O(3) quantum rotors on the honeycomb bilayer

Each site of the infinite honeycomb bilayer (one layer directly above the other) has a unit vector n with 3 components, whose squared angular momentum L² has levels l(l + 1). A site has 3 in-plane bonds and 1 interlayer bond.
H = ½ Σ L_i² − 0.2 Σ_in-plane n_i·n_j − 0.4 Σ_interlayer n_i·n_j.
Bound the ground-state energy per site, e.

Bounds are rounded outwards (lower ones down, upper ones up). Gaps come from the printed bounds.

Write the coupling as −½n·γn, where the matrix γ has 0.2 on in-plane bonds and 0.4 on interlayer bonds. Then −1 ≤ γ ≤ 1, and dropping L² gives e ≥ −1/2. Next give each bond the share |γ_ij| of its ends' kinetic energy. Its ground state is rotation invariant, and there it is |γ_ij| times the pendulum L² − cos θ, with cos θ = n_i·n_j, which is tridiagonal on the zonal harmonics C_l, since cos θ C_l = ((l + 1)C_(l+1) + l C_(l−1))/(2l + 1). Its off-diagonal entries are negative, so putting any positive numbers in place of the C_l bounds it by the least ratio of a row's value to its C_l. Successive ratios C_l/C_(l−1) = 0.158, 0.072, 1, 1, … give at least −0.1581. The shares add up to ½ per site, so e ≥ −0.080.

Completing a square gives L_i² ≥ div F_i − F_i² for any tangent field F_i. For a matrix B = b(γ), let F_i be the part of (Bn)_i tangent to the sphere, and s = n_i·(Bn)_i. Then L_i² ≥ 2(B_ii − s) + s² − (Bn)_i², and s² − 2s ≥ −1. What is left of H is a quadratic form in unit vectors, which its extreme eigenvalue bounds, so
e ≥ tr b − 1/2 − ½ max(b² + γ),
with the trace taken per site and the maximum over −1 ≤ γ ≤ 1. Closed walks, with steps u = 0.2 and v = 0.4, give tr γ² = 3u² + v² = 0.28, tr γ⁴ = 15u⁴ + 18u²v² + v⁴ = 0.1648 and tr γ⁶ = 93u⁶ + 225u⁴v² + 45u²v⁴ + v⁶ = 0.113728, while tr γ = tr γ³ = tr γ⁵ = 0.
b = 1.16 − 0.431γ has tr b = 1.16 and b² + γ = 1.3456 + 0.00008γ + 0.185761γ² ≤ 1.5315, so e ≥ −0.106.
b = 1.148 − 0.459γ − 0.118γ² has tr b = 1.11496 and b² + γ = 1.317904 − 0.053864γ − 0.060247γ² + 0.108324γ³ + 0.013924γ⁴ ≤ 1.3261, so e ≥ −0.049.
b = 1.129 − 0.443γ − 0.113γ² − 0.049γ³ has tr b = 1.09736 and b² + γ = 1.274641 − 0.000294γ − 0.058905γ² − 0.010524γ³ + 0.056183γ⁴ + 0.011074γ⁵ + 0.002401γ⁶ ≤ 1.2747, so e ≥ −0.040.
The spherical model's b = √(1.223 − γ) has tr b ≥ 1.0756 by Gauss quadrature, so e ≥ −0.036.

From above, independent rotors with |ψ|² = exp(κ cos θ) have ⟨cos θ⟩ = m(κ) = coth κ − 1/κ and energy ¼κm − ½m². No κ that was tried goes below 0. Let h = γn. The Jastrow state |ψ|² = exp(½β Σ n·h) has, by parts, the energy (¼β − ½)⟨n·h⟩. Take β = 0.94. Given the neighbours, n·h has the mean |h|m(β|h|). As m(x)/x falls, |h| ≤ 1, and ⟨h²⟩ ≥ 0.28 by Griffiths' inequality, ⟨n·h⟩ ≥ 0.28m(0.94) ≥ 0.08296, and e ≤ −0.021. If |ψ|² is the distribution of the directions of correlated Gaussian vectors, the bound is only −0.016.

The table collects the lower bounds, by the degree of b. Gaps to −0.021 are relative to the best trial state's |e|, 0.021.
method | e ≥ | gap | seconds
single bonds | −0.080 | 281% | –
degree 1 | −0.106 | 405% | 0.006
degree 2 | −0.049 | 133% | 0.01
degree 3 | −0.040 | 90% | 0.01
degree 5 | −0.037 | 76% | 0.02
degree 8 | −0.036 | 71% | 0.02
square root | −0.036 | 71% | 0.2
So −0.036 ≤ e ≤ −0.021. Second-order perturbation theory gives −(3/2 × 0.04 + 1/2 × 0.16)/6 ≈ −0.023, which isn't excluded. Spin waves give −1/2 + 0.953 ≈ 0.45, above a trial state.

With N components, the coupling scaled as N(N − 1), and the better lower bound's gap relative to the size of the upper bound:
N | factor | e ≥ (bonds) | e ≥ (square root) | e ≤ | state | gap
2 | 1/3 | −0.0268 | −0.0163 | −0.0073 | Jastrow | 123%
5 | 10/3 | −0.2602 | −0.0990 | −0.0725 | Jastrow | 37%
9 | 12 | −0.931 | −0.320 | −0.259 | Jastrow | 24%
16 | 40 | −3.080 | −1.009 | −0.886 | Gaussian | 14%
32 | 496/3 | −12.685 | −4.031 | −3.781 | Gaussian | 6.6%